Raising a lower bound with dressed operators: one B–C σ bond and two B–N π bonds of the molecule C=NN=BC with its B–C5 bond stretched to 2.75 Å

The molecule C₂H₅BN₂ (SMILES C=NN=BC, with its heavy atoms numbered from the left), with its B–C5 bond stretched from 1.54 to 2.75 Å. Its heavy atoms lie in the xy plane. Bond lengths in Å: N3–B 1.25. We keep 6 electrons in 6 localized RHF/6-31G orbitals, and freeze the other 30. Filled in the mean field: 1 = πz(N3–B), 2 = π(N3–B), 3 = σ(B–C5). Empty: 4 = σ*(B–C5), 5 = πz*(N3–B), 6 = π*(N3–B).

Let a_p and b_p remove an up and a down electron from orbital p, and E_pq = a_p†a_q + b_p†b_q. Then H = Σ h_pq E_pq + ½ Σ (pq|rs) (E_pq E_rs − δ_qr E_ps) is defined by these rounded integrals, with h_pq = h_qp and (pq|rs) = (qp|rs) = (rs|pq). Any others are set to zero. That can drop small repulsion integrals, apart from their mean field, which we add to h. With that and the rounding, this H is only a model of the active space. Energies are in millihartree.
h11 = −2431, h22 = −2440, h33 = −1733, h44 = −1493, h55 = −1892, h66 = −1912, h15 = −169, h23 = −2, h26 = −201, h34 = −299, h46 = −1
(11|11) = 543, (11|22) = 497, (11|33) = 234, (11|44) = 220, (11|55) = 428, (11|66) = 414, (22|22) = 548, (22|33) = 243, (22|44) = 228, (22|55) = 408, (22|66) = 452, (33|33) = 417, (33|44) = 419, (33|55) = 317, (33|66) = 312, (44|44) = 472, (44|55) = 295, (44|66) = 290, (55|55) = 454, (55|66) = 418, (66|66) = 460
(12|12) = 24, (13|13) = 6, (14|14) = 5, (15|15) = 104, (16|16) = 11, (23|23) = 8, (24|24) = 6, (25|25) = 11, (26|26) = 120, (34|34) = 147, (35|35) = 33, (36|36) = 32, (45|45) = 26, (46|46) = 25, (56|56) = 19
(11|15) = 103, (11|26) = 99, (11|34) = 72, (22|15) = 82, (22|26) = 108, (22|34) = 76, (33|15) = −53, (33|26) = −55, (33|34) = 13, (44|15) = −48, (44|26) = −50, (44|34) = −46, (55|15) = −5, (55|34) = 107, (66|15) = 11, (66|26) = 12, (66|34) = 105
(12|16) = 8, (12|25) = 7, (12|56) = 14, (13|14) = 5, (13|35) = −13, (13|45) = −12, (14|35) = −11, (14|45) = −10, (15|26) = 90, (15|34) = −24, (16|25) = 11, (23|24) = 7, (23|36) = −15, (23|46) = −13, (24|36) = −12, (24|46) = −11, (26|34) = −25, (35|45) = 29, (36|46) = 28

E₀ is the lowest energy of this finite-basis H for 6 electrons with total spin 0. ⟨H⟩ is linear in the moments γ_pq = ⟨E_pq⟩ and Γ(pq|rs) = ⟨E_pq E_rs⟩ − δ_qr γ_ps, the spin-free one- and two-electron reduced density matrices (RDMs). As H is real, we can take the state to be real, with γ_pq = γ_qp and Γ(pq|rs) = Γ(rs|pq) = Γ(qp|sr). Minimizing ⟨H⟩ over all values of the moments that meet a chosen set of necessary conditions is a semidefinite program, and gives a lower bound (the variational 2-RDM method, or bootstrap).

Our operators are the excitations E_pq, the triplet excitations M_pq = √6 b_p†a_q, the singlet pairs S_pq = b_q a_p + b_p a_q, the triplet pairs T_pq = √6 a_q a_p, the hole pairs S† and T†, and c_p = √2 a_p and c†. The square roots only clear fractions. Averaging a state over all directions of its spin leaves γ and Γ unchanged, so we always do so, for trial states too. Then γ and Γ determine the averages of our operators' products. Normal ordering gives
⟨S_pq†S_rs⟩ = Γ(pr|qs) + Γ(ps|qr)
⟨T_pq†T_rs⟩ = Γ(pr|qs) − Γ(ps|qr)
For holes, add 2δ_pq w_rs + 2δ_rs w_pq − δ_ps w_rq − δ_rq w_ps to each Γ(pq|rs), where w = δ − γ.

The N-representability conditions that we impose are:
- Sum rules, two for the number of electrons and one for the total spin: Σ γ_pp = 6, Σ_r Γ(pq|rr) = 5γ_pq and Σ_r Γ(pr|rq) = −γ_pq.
- Box bounds: 0 ≤ γ_pp ≤ 2, 0 ≤ Γ(pp|qq) ≤ 4, and any other γ is within ±1 and Γ within ±2.
- ⟨A†A⟩ ≥ 0 for each single operator A above.
- The square O†O has ⟨O†O⟩ ≥ 0 for every real combination O of the operators in a chosen basis, so that their moment matrix ⟨A†B⟩ is positive semidefinite. It has a block for each type of operator, and the constant 1 counts as type E. Complete blocks give the P (S, T), Q (S†, T†) and G (E, M) conditions.

This H is small enough to diagonalize, so we do that first. To make a trial state, we take the main kets of the exact lowest state, and optimize and round their amplitudes. This trial state, which we don't normalize, gives an upper bound. In its kets, pq creates the singlet pair a_p†b_q† + a_q†b_p†, and pp creates a_p†b_p†.
ψ = 200|11 22 33⟩ − 64|11 22 44⟩ − 24|11 33 66⟩ − 19|22 33 55⟩ − 12|15 26 33⟩ − 9|11 22 34⟩ − 8|11 23 46⟩ + 8|11 44 66⟩ − 6|11 26 33⟩ − 6|13 22 45⟩ − 6|15 22 33⟩ + 6|22 44 55⟩ − 4|11 22 55⟩ − 4|11 22 66⟩ + 4|12 33 56⟩ + 4|15 26 44⟩ − 3|15 33 66⟩ − 3|26 33 55⟩ + 3|33 55 66⟩ − 2|11 26 34⟩ + 2|11 26 44⟩ + 2|11 34 66⟩ + 2|15 22 44⟩ − |12 44 56⟩ − |13 26 45⟩
Its energy is U ≈ −7980.136, and its correlation energy, counted from its first ket, is 100. The orbitals hold 1.96, 1.94, 1.80, 0.19, 0.04 and 0.06 electrons, each rounded separately. By the gap we mean U minus the lower bound, and by a gain or loss a rise or fall of the lower bound. We also solve with complete blocks beforehand, and use that bound and E₀ to judge our progress and decide when to stop.

We start with these operators in the basis:
Complete blocks: E, M
The bound is then −8004.49.

The solver's cost grows with the size of the moment matrix, so here we add dressed operators: fixed combinations of up to 8 terms, each of which takes only one row. To find candidates, we take the matrix that each block would have if it were complete, as 1 − θ times its value at the minimizer plus θ times its value in ψ. We search it for small submatrices with a negative eigenvalue, and round the lowest eigenvectors of the most promising. There are three ways to use each: imposing only its own square, adding it to the basis as one operator, so that it can mix with the others in its block, and adding each of its terms separately. Each way includes the one before. At each step we try each candidate as one operator, and keep the one that gains most. Afterwards we compare the three ways for the winner and a random sample of the others. Choices are made before rounding, and ties or very near ties are broken arbitrarily. Gains, losses and computed bounds follow from the rounded gaps, so a very small gain or loss shows as zero. Moments, matrix entries, weights and other diagnostics are each rounded from unrounded values, so they can disagree in the last digits, or show as zero when small. Numbers are computed in floating point unless they are called proved. Proved bounds are rounded outwards, and the windows between them come from the printed numbers, as do percentages. By the minimizer we mean the optimal moments, taken near their analytic centre if they aren't unique.

The dual solution is a certificate: it writes ⟨H⟩ as the bound plus nonnegative terms, such as weighted squares. A term's slack is its value in ψ, so the slacks add up to the gap and show where the bound, or ψ, falls short. In a tight certificate, an operator's square can therefore have a large weight only if the operator nearly annihilates ψ. A certificate's split into squares isn't unique, so squares that we quote in different places can come from different splits. If a square averages to −v at the minimizer, forcing it up to zero should raise the bound by about kv²/2, where k is its stiffness. A new operator often gains more than that, since it allows other squares too. One extra solve gives the stiffness of every square: 1/k = gᵀ(∇²Φ)⁻¹g, where g is the gradient of that average with respect to the independent moments, and Φ = −μ Σ log det is the interior-point solver's barrier, summed over the blocks and scalar inequalities, at the central path's point with μ = gap/200.

Step 1. The gap is 24.35. We try 14 candidates, and show 5.
Slack in each block or other part of the certificate, leaving out any that rounds to zero: single operators 0.1, E 14.2, M 10.1.
Terms with most slack, taking at most one from each block: the square of E36 − 0.84 E23 + 0.56 E46 − 0.36 E24 + … with weight 50 has 4.5; the square of M36 − 0.98 M23 − 0.62 M24 − 0.17 M63 + … with weight 10 has 2.9.
The off-diagonal moments that lower the minimizer's energy most, relative to ψ, are Γ(36|36) = −0.33 (−0.03 in ψ; coefficient 32 in ⟨H⟩, counting every term with this moment), γ34 = −0.040 (−0.056 in ψ; coefficient −598 in ⟨H⟩), Γ(35|35) = −0.32 (−0.03 in ψ; coefficient 33 in ⟨H⟩) and Γ(15|15) = −0.27 (−0.18 in ψ; coefficient 104 in ⟨H⟩).
The minimizer has Γ(36|36) = −0.33 (−0.03 in ψ; coefficient 32 in ⟨H⟩), Γ(35|35) = −0.32 (−0.03 in ψ; coefficient 33 in ⟨H⟩), Γ(46|46) = −0.05 (0.01 in ψ; coefficient 25 in ⟨H⟩), Γ(33|33) = 1.78, Γ(34|34) = −0.59, Γ(44|44) = 0.18, Γ(45|45) = −0.04, Γ(55|55) = 0.04, Γ(56|56) = 0.02 and Γ(66|66) = 0.05. For O = S44 + 0.8 S55 + 0.8 S66 + 0.6 S33,
⟨O†O⟩ = 2Γ(44|44) + 1.28Γ(55|55) + 1.28Γ(66|66) + 0.72Γ(33|33) + 3.2Γ(45|45) + 3.2Γ(46|46) + 2.4Γ(34|34) + 2.56Γ(56|56) + 1.92Γ(35|35) + 1.92Γ(36|36) = 1.76 (diagonal) − 2.90 (cross terms) = −1.14, against 0.28 in ψ.
θ | O | ⟨O†O⟩ | in ψ | k | kv²/2 | gain from its square | as one operator | as separate terms
0 | S44 + 0.8 S55 + 0.8 S66 + 0.6 S33 | −1.1 | 0.28 | 5.5 | 3.3 | 4.25 | 4.25 | 5.04
0.7 | S44 + 0.8 S66 + 0.7 S55 + 0.4 S33 + 0.1 S11 + 0.1 S22 | −1.2 | 0.02 | 7.2 | 5.2 | 7.72 | 7.72 | 8.29
0 | S44 + S55 + 0.5 S33 | −0.63 | 0.13 | 8.6 | 1.7 | 2.25 | 2.25 | 2.61
0 | S33† + 0.7 S11† + 0.7 S22† + 0.5 S44† + 0.3 S55† + 0.3 S66† | −1.2 | 0.46 | 3.4 | 2.4 | 2.18 | 2.18 | 5.02
0 | T15† + T26† | −0.015 | 0.017 | 160 | 0.02 | 0.05 | 0.05 | 0.05
We keep S44 + 0.8 S66 + 0.7 S55 + 0.4 S33 + 0.1 S11 + 0.1 S22. To see why S66 and S22 go together, note that S66|11 33 66⟩ = S22|11 22 33⟩. These kets have amplitudes −24 and 200 in ψ, so they cancel in S66 + 0.12 S22. Its square averages to 0.0042 in ψ, against 0.059 for S66 alone.

Step 2. The gap is 16.63. We try 17 candidates, and show 5.
Off the diagonal, the energy is lowered most by Γ(15|15) = −0.25 (−0.18 in ψ; coefficient 104 in ⟨H⟩), Γ(26|26) = −0.29 (−0.23 in ψ; coefficient 120 in ⟨H⟩) and Γ(34|34) = −0.61 (−0.57 in ψ; coefficient 147 in ⟨H⟩).
θ | O | ⟨O†O⟩ | in ψ | k | kv²/2 | gain from its square | as one operator | as separate terms
0 | S34 + 0.8 S55 + 0.6 S66 + 0.2 S22 + 0.2 S33 + 0.1 S11 | −0.29 | 0.13 | 29 | 1.2 | 1.51 | 2.04 | 3.23
0 | S34 + 0.7 S66 + 0.6 S55 + 0.2 S33 + 0.1 S22 | −0.21 | 0.077 | 48 | 1.1 | 1.39 | 1.43 | 2.17
0.7 | S22† + 0.7 S34† + 0.3 S11† + 0.1 S66† | −0.13 | 0.012 | 19 | 0.16 | 0.11 | 0.11 | 0.21
0 | S22† + 0.9 S11† + 0.8 S34† + 0.2 S55† + 0.2 S66† | −0.35 | 0.090 | 7.4 | 0.45 | 0.39 | 0.39 | 0.62
0.7 | T15† + T26† − 0.8 T34† | −0.078 | 0.017 | 59 | 0.18 | 0.24 | 0.24 | 0.25
We keep S34 + 0.8 S55 + 0.6 S66 + 0.2 S22 + 0.2 S33 + 0.1 S11. Note that S55|22 33 55⟩ = S11|11 22 33⟩. These kets have amplitudes −19 and 200 in ψ, so they cancel in S55 + 0.095 S11. Its square averages to 0.0040 in ψ, against 0.038 for S55 alone.

Step 3. The gap is 14.59. We try 16 candidates, and show 5.
Slack by part: E 10.1, M 2.7, S 1.8.
Terms with most slack: the square of E33 + 0.95 E44 − 0.92 E26 − 2.19 + … with weight 165 has 2.5; the square of S55 + 0.88 S66 + 0.84 S34 + 0.47 S44 + … with weight 15 has 1.8; the square of M55 + 0.97 M26 + 0.97 M15 + 0.96 M66 + … with weight 22 has 1.2.
The minimizer has Γ(13|54) = 0.034 (0.002 in ψ; coefficient −24 in ⟨H⟩) and Γ(23|64) = 0.032 (0.002 in ψ; coefficient −26 in ⟨H⟩). For A = T34, B = T15 and C = T26,
⟨A†A⟩ = Γ(33|44) − Γ(34|43) = 0.00
⟨A†B⟩ = Γ(13|54) − Γ(14|53) = 0.051, ⟨B†B⟩ = Γ(11|55) − Γ(15|51) = 0.03
⟨A†C⟩ = Γ(23|64) − Γ(24|63) = 0.04, ⟨B†C⟩ = Γ(12|56) − Γ(16|52) = −0.01, ⟨C†C⟩ = Γ(22|66) − Γ(26|62) = 0.03
So O = A − 0.7B − 0.6C has ⟨O†O⟩ = −0.10, against 0.013 in ψ.
θ | O | ⟨O†O⟩ | in ψ | k | kv²/2 | gain from its square | as one operator | as separate terms
0 | S11† + S22† − 0.4 S34† + 0.2 S66† + 0.1 S55† | −0.20 | 0.032 | 25 | 0.50 | 0.64 | 0.64 | 0.73
0 | S22† + 0.6 S11† + 0.2 S66† | −0.073 | 0.041 | 85 | 0.23 | 0.26 | 0.26 | 0.33
0 | T34 − 0.7 T15 − 0.6 T26 | −0.10 | 0.013 | 96 | 0.48 | 0.62 | 0.62 | 0.62
0.7 | T15† − 0.8 T34† + 0.7 T26† | −0.10 | 0.014 | 94 | 0.47 | 0.61 | 0.61 | 0.63
0 | T12† + 0.07 T56† | −0.024 | 0.0045 | 1100 | 0.32 | 0.36 | 0.36 | 0.36
We keep S11† + S22† − 0.4 S34† + 0.2 S66† + 0.1 S55†. Note that S11†|22 33 55⟩ = S55†|11 22 33⟩. These kets have amplitudes −19 and 200 in ψ, so they cancel in S11† + 0.095 S55†. Its square averages to 0.0026 in ψ, against 0.036 for S11† alone.

Step 4. The gap is 13.95. We try 14 candidates, and show 5.
The minimizer has γ55 = 0.065 (0.044 in ψ) and Γ(13|54) = 0.037 (0.002 in ψ; coefficient −24 in ⟨H⟩). For A = T15†, B = T26† and C = T34†,
⟨A†A⟩ = 6 − 3γ11 − 3γ55 + Γ(11|55) − Γ(15|51) = 0
⟨A†B⟩ = Γ(12|56) − Γ(16|52) = −0.01, ⟨B†B⟩ = 6 − 3γ22 − 3γ66 + Γ(22|66) − Γ(26|62) = 0.00
⟨A†C⟩ = Γ(13|54) − Γ(14|53) = 0.05, ⟨B†C⟩ = Γ(23|64) − Γ(24|63) = 0.05, ⟨C†C⟩ = 6 − 3γ33 − 3γ44 + Γ(33|44) − Γ(34|43) = 0.05
So O = A + 0.9B − 0.9C has ⟨O†O⟩ = −0.15, against 0.017 in ψ.
θ | O | ⟨O†O⟩ | in ψ | k | kv²/2 | gain from its square | as one operator | as separate terms
0.7 | S34 − 0.9 S44 + 0.6 S66 − 0.2 S26 − 0.2 S33 + 0.1 S22 | −0.077 | 0.010 | 53 | 0.16 | 0.25 | 0.42 | 1.56
0.7 | S22† − 0.8 S33† − 0.3 S44† + 0.1 S66† | −0.093 | 0.012 | 15 | 0.06 | 0.05 | 0.06 | 0.12
0.7 | T34 − 0.7 T15 − 0.7 T26 | −0.13 | 0.014 | 110 | 0.93 | 0.97 | 0.97 | 1.00
0 | T15† + 0.9 T26† − 0.9 T34† | −0.15 | 0.017 | 77 | 0.87 | 1.02 | 1.02 | 1.05
0.7 | T15† + 0.8 T26† − 0.8 T34† | −0.13 | 0.015 | 110 | 0.93 | 1.02 | 1.02 | 1.05
We keep T15† + 0.8 T26† − 0.8 T34†. Since T26† puts an electron into the nearly full π(N3–B), it nearly annihilates ψ, and its square averages to only 0.010 there.

Step 5. The gap is 12.93. We try 15 candidates, and show 4.
The minimizer has Γ(46|46) = 0.046 (0.011 in ψ; coefficient 25 in ⟨H⟩) and Γ(24|24) = 0.13 (0.00 in ψ; coefficient 6 in ⟨H⟩). For A = S66, B = S34, C = S44 and D = S22,
⟨A†A⟩ = 2Γ(66|66) = 0.092
⟨A†B⟩ = 2Γ(36|46) = −0.015, ⟨B†B⟩ = Γ(33|44) + Γ(34|43) = 0.014
⟨A†C⟩ = 2Γ(46|46) = 0.091, ⟨B†C⟩ = 2Γ(34|44) = 0.066, ⟨C†C⟩ = 2Γ(44|44) = 0.36
⟨A†D⟩ = 2Γ(26|26) = −0.49, ⟨B†D⟩ = 2Γ(23|24) = 0.00, ⟨C†D⟩ = 2Γ(24|24) = 0.26, ⟨D†D⟩ = 2Γ(22|22) = 3.82
So O = A + 0.8B − 0.5C + 0.2D has ⟨O†O⟩ = −0.072, against 0.068 in ψ.
θ | O | ⟨O†O⟩ | in ψ | k | kv²/2 | gain from its square | as one operator | as separate terms
0 | S66 + 0.8 S34 − 0.5 S44 + 0.2 S22 | −0.072 | 0.068 | 36 | 0.09 | 0.06 | 0.10 | 1.33
0.7 | S44 − 0.9 S34 + 0.3 S33 + 0.2 S15 | −0.057 | 0.0048 | 330 | 0.54 | 0.46 | 1.04 | 1.38
0 | S22† − 0.8 S33† + 0.4 S11† − 0.3 S44† + 0.1 S66† | −0.13 | 0.014 | 10 | 0.08 | 0.08 | 0.08 | 0.24
0.7 | T12† + 0.1 T16† + 0.06 T56† | −0.019 | 0.0018 | 780 | 0.14 | 0.10 | 0.10 | 0.11
We keep S44 − 0.9 S34 + 0.3 S33 + 0.2 S15. Note that S44|11 22 44⟩ = S33|11 22 33⟩. These kets have amplitudes −64 and 200 in ψ, so they cancel in S44 + 0.32 S33. Its square averages to 0.0004 in ψ, against 0.37 for S44 alone.

Step 6. The gap is 11.89. We try 14 candidates, and show 4.
Off the diagonal, the energy is lowered most by γ34 = −0.047 (−0.056 in ψ; coefficient −598 in ⟨H⟩), Γ(15|26) = −0.295 (−0.265 in ψ; coefficient 180 in ⟨H⟩) and Γ(15|15) = −0.23 (−0.18 in ψ; coefficient 104 in ⟨H⟩).
The minimizer has Γ(35|35) = −0.179 (−0.03 in ψ; coefficient 33 in ⟨H⟩), Γ(33|33) = 1.78, Γ(34|34) = −0.579, Γ(44|44) = 0.200, Γ(45|45) = 0.015 and Γ(55|55) = 0.036. For O = S44 + S55 + 0.4 S33,
⟨O†O⟩ = 2Γ(44|44) + 2Γ(55|55) + 0.32Γ(33|33) + 4Γ(45|45) + 1.6Γ(34|34) + 1.6Γ(35|35) = 0.400 + 0.072 + 0.570 + 0.060 − 0.926 − 0.286 = −0.110, against 0.050 in ψ.
θ | O | ⟨O†O⟩ | in ψ | k | kv²/2 | gain from its square | as one operator | as separate terms
0 | S44 + S55 + 0.4 S33 | −0.11 | 0.050 | 18 | 0.11 | 0.09 | 0.20 | 0.35
0.7 | S55 + 0.9 S44 + 0.3 S33 + 0.1 S11 | −0.092 | 0.0034 | 26 | 0.11 | 0.08 | 0.13 | 0.35
0 | S11† + 0.5 S22† + 0.5 S34† + 0.3 S33† + 0.2 S55† + 0.1 S66† | −0.070 | 0.068 | 27 | 0.07 | 0.06 | 0.13 | 0.25
0.7 | T12† + 0.06 T56† | −0.026 | 0.0038 | 680 | 0.23 | 0.14 | 0.14 | 0.15
We keep S44 + S55 + 0.4 S33. Since S55 takes an electron from the nearly empty πz*(N3–B), it nearly annihilates ψ, and its square averages to only 0.038 there.

Step 7. The gap is 11.69. We try 15 candidates, and show 4.
The minimizer has Γ(34|44) = 0.0322 (0.027 in ψ; coefficient −92 in ⟨H⟩), Γ(33|34) = −0.072 (−0.083 in ψ; coefficient 26 in ⟨H⟩), Γ(33|33) = 1.78, Γ(33|44) = 0.0150, Γ(34|34) = −0.580, Γ(34|43) = −0.0036 and Γ(44|44) = 0.201. For O = S34 − 0.6 S44 − 0.16 S33,
⟨O†O⟩ = [Γ(33|44) + Γ(34|43)] + 0.72Γ(44|44) + 0.0512Γ(33|33) − 2.4Γ(34|44) − 0.64Γ(33|34) + 0.384Γ(34|34) = 0.0114 + 0.1447 + 0.0911 − 0.0773 + 0.0461 − 0.2227 = −0.0067, against 0.0026 in ψ.
θ | O | ⟨O†O⟩ | in ψ | k | kv²/2 | gain from its square | as one operator | as separate terms
0 | S45 + 0.8 S35 − 0.1 S13 | −0.022 | 0.026 | 480 | 0.12 | 0.14 | 0.14 | 0.15
0 | S34 − 0.6 S44 − 0.16 S33 | −0.0067 | 0.0026 | 2200 | 0.05 | 0.07 | 0.23 | 0.32
0 | S11† + 0.8 S33† + 0.2 S44† + 0.2 S55† | −0.078 | 0.049 | 10 | 0.03 | 0.02 | 0.15 | 0.27
0 | T12† + 0.07 T56† | −0.026 | 0.0045 | 690 | 0.23 | 0.18 | 0.18 | 0.18
We keep S34 − 0.6 S44 − 0.16 S33.

Step 8. The gap is 11.46. We try 13 candidates, and show 5.
The minimizer has Γ(34|55) = −0.019 (−0.002 in ψ; coefficient 214 in ⟨H⟩) and Γ(45|54) = −0.015 (0.000 in ψ; coefficient 26 in ⟨H⟩). For A = S45, B = S35 and C = S13,
⟨A†A⟩ = Γ(44|55) + Γ(45|54) = 0.016
⟨A†B⟩ = Γ(34|55) + Γ(35|54) = −0.027, ⟨B†B⟩ = Γ(33|55) + Γ(35|53) = 0.032
⟨A†C⟩ = Γ(14|35) + Γ(15|34) = 0.167, ⟨B†C⟩ = Γ(13|35) + Γ(15|33) = −0.03, ⟨C†C⟩ = Γ(11|33) + Γ(13|31) = 1.77
So O = A + 0.5B − 0.1C has ⟨O†O⟩ = −0.016, against 0.013 in ψ.
θ | O | ⟨O†O⟩ | in ψ | k | kv²/2 | gain from its square | as one operator | as separate terms
0 | S45 + 0.5 S35 − 0.1 S13 | −0.016 | 0.013 | 590 | 0.08 | 0.03 | 0.03 | 0.08
0.7 | S34 − S66 − 0.9 S44 + 0.8 S55 − 0.3 S15 − 0.24 S33 − 0.1 S22 + 0.08 S11 | −0.039 | 0.0080 | 22 | 0.02 | 0.01 | 0.02 | 0.12
0.7 | S34 − 0.6 S44 − 0.2 S26 − 0.15 S33 − 0.1 S15 | −0.013 | 0.0037 | 1600 | 0.14 | 0.08 | 0.13 | 0.23
0 | S11† + 0.8 S22† + 0.7 S34† + 0.3 S33† + 0.1 S55† + 0.1 S66† | −0.15 | 0.021 | 15 | 0.17 | 0.19 | 0.28 | 0.40
0.7 | S11† + 0.9 S34† + 0.8 S22† + 0.2 S33† + 0.1 S55† + 0.1 S66† | −0.17 | 0.009 | 11 | 0.16 | 0.17 | 0.21 | 0.40
We keep S11† + 0.8 S22† + 0.7 S34† + 0.3 S33† + 0.1 S55† + 0.1 S66†. Note that S22†|11 33 66⟩ = S66†|11 22 33⟩. These kets have amplitudes −24 and 200 in ψ, so they cancel in S22† + 0.12 S66†. Its square averages to 0.0028 in ψ, against 0.058 for S22† alone.

Step 9. The gap is 11.18. We try 14 candidates, and show 4.
The minimizer has Γ(23|64) = 0.021 (0.002 in ψ; coefficient −26 in ⟨H⟩), Γ(24|63) = 0.006 (−0.002 in ψ; coefficient −24 in ⟨H⟩), Γ(22|66) = 0.017, Γ(24|64) = −0.001, Γ(26|62) = 0.017, Γ(33|44) = 0.016, Γ(34|43) = −0.004, Γ(34|44) = 0.030 and Γ(44|44) = 0.20. For O = S34 − 0.6 S26 − 0.2 S44,
⟨O†O⟩ = [Γ(33|44) + Γ(34|43)] + 0.36[Γ(22|66) + Γ(26|62)] + 0.08Γ(44|44) − 1.2[Γ(23|64) + Γ(24|63)] − 0.8Γ(34|44) + 0.48Γ(24|64) = 0.0120 + 0.0122 + 0.0160 − 0.0324 − 0.0240 − 0.0005 = −0.0167, against 0.018 in ψ.
θ | O | ⟨O†O⟩ | in ψ | k | kv²/2 | gain from its square | as one operator | as separate terms
0 | S34 + 0.9 S66 − 0.8 S26 + 0.1 S22 + 0.1 S33 | −0.047 | 0.021 | 87 | 0.10 | 0.02 | 0.17 | 0.38
0 | S34 − 0.6 S26 − 0.2 S44 | −0.017 | 0.018 | 310 | 0.04 | 0.01 | 0.26 | 0.36
0.7 | S66 + 0.7 S34 − 0.5 S26 + 0.3 S44 + 0.17 S33 + 0.1 S22 | −0.027 | 0.0062 | 130 | 0.05 | 0.01 | 0.10 | 0.38
0.7 | S12† + 0.1 S16† + 0.1 S56† | −0.013 | 0.0007 | 450 | 0.04 | 0.00 | 0.00 | 0.00
We keep S34 − 0.6 S26 − 0.2 S44.

Step 10. The gap is 10.92. We try 16 candidates, and show 5.
The minimizer has Γ(36|36) = −0.15 (−0.03 in ψ; coefficient 32 in ⟨H⟩) and Γ(23|23) = −0.017 (0.004 in ψ; coefficient 8 in ⟨H⟩). For A = S33†, B = S22†, C = S44† and D = S66†,
⟨A†A⟩ = 4 − 4γ33 + 2Γ(33|33) = 0.403
⟨A†B⟩ = 2Γ(23|23) = −0.034, ⟨B†B⟩ = 4 − 4γ22 + 2Γ(22|22) = 0.099
⟨A†C⟩ = 2Γ(34|34) = −1.160, ⟨B†C⟩ = 2Γ(24|24) = 0.069, ⟨C†C⟩ = 4 − 4γ44 + 2Γ(44|44) = 3.56
⟨A†D⟩ = 2Γ(36|36) = −0.294, ⟨B†D⟩ = 2Γ(26|26) = −0.50, ⟨C†D⟩ = 2Γ(46|46) = 0.06, ⟨D†D⟩ = 4 − 4γ66 + 2Γ(66|66) = 3.84
So O = A + 0.8B + 0.3C + 0.2D has ⟨O†O⟩ = −0.047, against 0.035 in ψ.
θ | O | ⟨O†O⟩ | in ψ | k | kv²/2 | gain from its square | as one operator | as separate terms
0 | S45 + 0.6 S35 − 0.1 S13 | −0.016 | 0.016 | 590 | 0.08 | 0.04 | 0.04 | 0.08
0 | S33† + 0.8 S22† + 0.3 S44† + 0.2 S66† | −0.047 | 0.035 | 14 | 0.02 | 0.02 | 0.03 | 0.29
0 | T26 + 0.5 T15 − 0.4 T34 | −0.0095 | 0.012 | 860 | 0.04 | 0.04 | 0.04 | 0.08
0 | T26 + 0.7 T15 | −0.0068 | 0.017 | 1000 | 0.02 | 0.03 | 0.03 | 0.03
0.7 | T12† + 0.1 T16† + 0.06 T56† | −0.018 | 0.0018 | 930 | 0.15 | 0.16 | 0.16 | 0.16
We keep T12† + 0.1 T16† + 0.06 T56†.

Step 11. The gap is 10.76. We try 12 candidates, and show 5.
Slack by part: E 7.4, M 1.9, S 0.9, S† 0.3, T† 0.3.
The minimizer has Γ(12|56) = −0.013 (0.000 in ψ; coefficient 28 in ⟨H⟩) and Γ(22|66) = 0.020 (0.028 in ψ). For A = T26, B = T15 and C = T34,
⟨A†A⟩ = Γ(22|66) − Γ(26|62) = 0.0037
⟨A†B⟩ = Γ(12|56) − Γ(16|52) = −0.0105, ⟨B†B⟩ = Γ(11|55) − Γ(15|51) = 0.011
⟨A†C⟩ = Γ(23|64) − Γ(24|63) = 0.009, ⟨B†C⟩ = Γ(13|54) − Γ(14|53) = −0.007, ⟨C†C⟩ = Γ(33|44) − Γ(34|43) = 0.011
So O = A + 0.5B − 0.4C has ⟨O†O⟩ = −0.0067, against 0.012 in ψ.
θ | O | ⟨O†O⟩ | in ψ | k | kv²/2 | gain from its square | as one operator | as separate terms
0.7 | S66 + 0.9 S44 + 0.32 S33 − 0.3 S26 + 0.1 S22 | −0.024 | 0.0024 | 69 | 0.02 | 0.01 | 0.03 | 0.19
0 | S33† + 0.8 S22† + 0.3 S44† + 0.2 S66† + 0.1 S55† | −0.10 | 0.062 | 14 | 0.07 | 0.06 | 0.07 | 0.51
0.7 | S33† + 0.8 S22† + 0.3 S44† + 0.13 S66† + 0.03 S55† | −0.085 | 0.0067 | 14 | 0.05 | 0.04 | 0.06 | 0.51
0 | T26 + 0.5 T15 − 0.4 T34 | −0.0067 | 0.012 | 840 | 0.02 | 0.02 | 0.02 | 0.05
0 | T26† + 0.8 T15† | −0.013 | 0.015 | 600 | 0.05 | 0.08 | 0.14 | 0.15
We keep T26† + 0.8 T15†.

Step 12. The gap is 10.62. We try 11 candidates, and show 6.
Terms with most slack: the square of E26 − 0.98 E33 + 0.95 E15 + 2.1 + … with weight 149 has 2.0; the square of M66 + 0.99 M55 + 0.87 M15 + 0.87 M26 + … with weight 20 has 1.3; the square of S55 + 0.93 S66 + 0.69 S34 + 0.5 S44 + … with weight 19 has 0.7.
θ | O | ⟨O†O⟩ | in ψ | k | kv²/2 | gain from its square | as one operator | as separate terms
0 | S44 + 0.8 S66 + 0.4 S33 − 0.4 S55 − 0.1 S11 + 0.1 S22 | −0.055 | 0.037 | 22 | 0.03 | 0.02 | 0.08 | 0.15
0 | S66 + 0.9 S44 + 0.4 S33 + 0.1 S22 | −0.041 | 0.036 | 55 | 0.05 | 0.03 | 0.08 | 0.15
0.7 | S44 + 0.9 S66 + 0.36 S33 + 0.1 S22 | −0.039 | 0.0050 | 67 | 0.05 | 0.03 | 0.07 | 0.15
0 | S33† + 0.9 S22† + 0.3 S44† + 0.2 S66† | −0.14 | 0.028 | 10 | 0.10 | 0.05 | 0.05 | 0.19
0.7 | S33† + 0.8 S22† − 0.4 S11† + 0.3 S44† + 0.1 S66† | −0.15 | 0.007 | 8.0 | 0.09 | 0.04 | 0.05 | 0.41
0.7 | S33† + 0.9 S22† + 0.3 S44† + 0.15 S66† | −0.13 | 0.009 | 10 | 0.08 | 0.05 | 0.05 | 0.19
We keep S66 + 0.9 S44 + 0.4 S33 + 0.1 S22.

With 12 dressed operators, the bound is −7990.68 and the gap is 10.54. We stop here, because the gap meets our target of 10.56. We did try 10 more candidates, which would have gained up to 0.09, but we leave them out. The operators' squares alone would leave a gap of 12.45, and their separate terms (21 operators) would leave 10.21.
For comparison, a greedy search with up to 12 plain operators, which also adds many operators at once and prunes them, picks these, with the gap after each: S33, S44, S55 and S66 → 19.31; S11, S22 and S34 → 13.40; S15 and S26 → 12.62; T12† and T56† → 12.12. It takes one more step, to a gap of 12.03 with 12 operators added in all, but we undo it because it gains less per operator than this search's threshold for a last step, about 1.3% of the gap. For the dressed operators the threshold was 0.5%, so the comparison isn't on equal terms.

Completing every block, which gives all of P, Q and G, would leave a gap of 9.14. Adding the T1 and T2 conditions as well, ⟨O†O + OO†⟩ ≥ 0 for every cubic O, would leave 1.747.

The sum-of-squares certificate for the conditions that we chose, rounded to rational numbers and verified in exact arithmetic, proves E₀ ≥ −7990.68. These are some of its main squares:
weight | operator | slack
230 | E44 + 0.99 E33 − 0.61 E15 − 2.24 + … | 1.3
128 | E26 − 0.39 E34 + 0.32 E22 − 0.48 + … | 0.8
91 | E34 + 0.45 E66 − 0.43 E15 − 0.69 + … | 0.5
55 | E15 − 0.65 E66 − 0.51 E22 + 1.07 + … | 0.3
28 | M15 + 0.98 M26 + 0.54 M55 + 0.54 M66 + … | 0.8
17 | M34 − 0.84 M66 − 0.82 M55 − 0.42 M22 + … | 0.7

With the trial state, we have proved −7990.68 ≤ E₀ ≤ −7980.13, a window of 10.55, or 11% of ψ's correlation energy. Our earlier diagonalization gave E₀ ≈ −7981.40, so the lower bound is off by 9.28 and the upper by 1.27.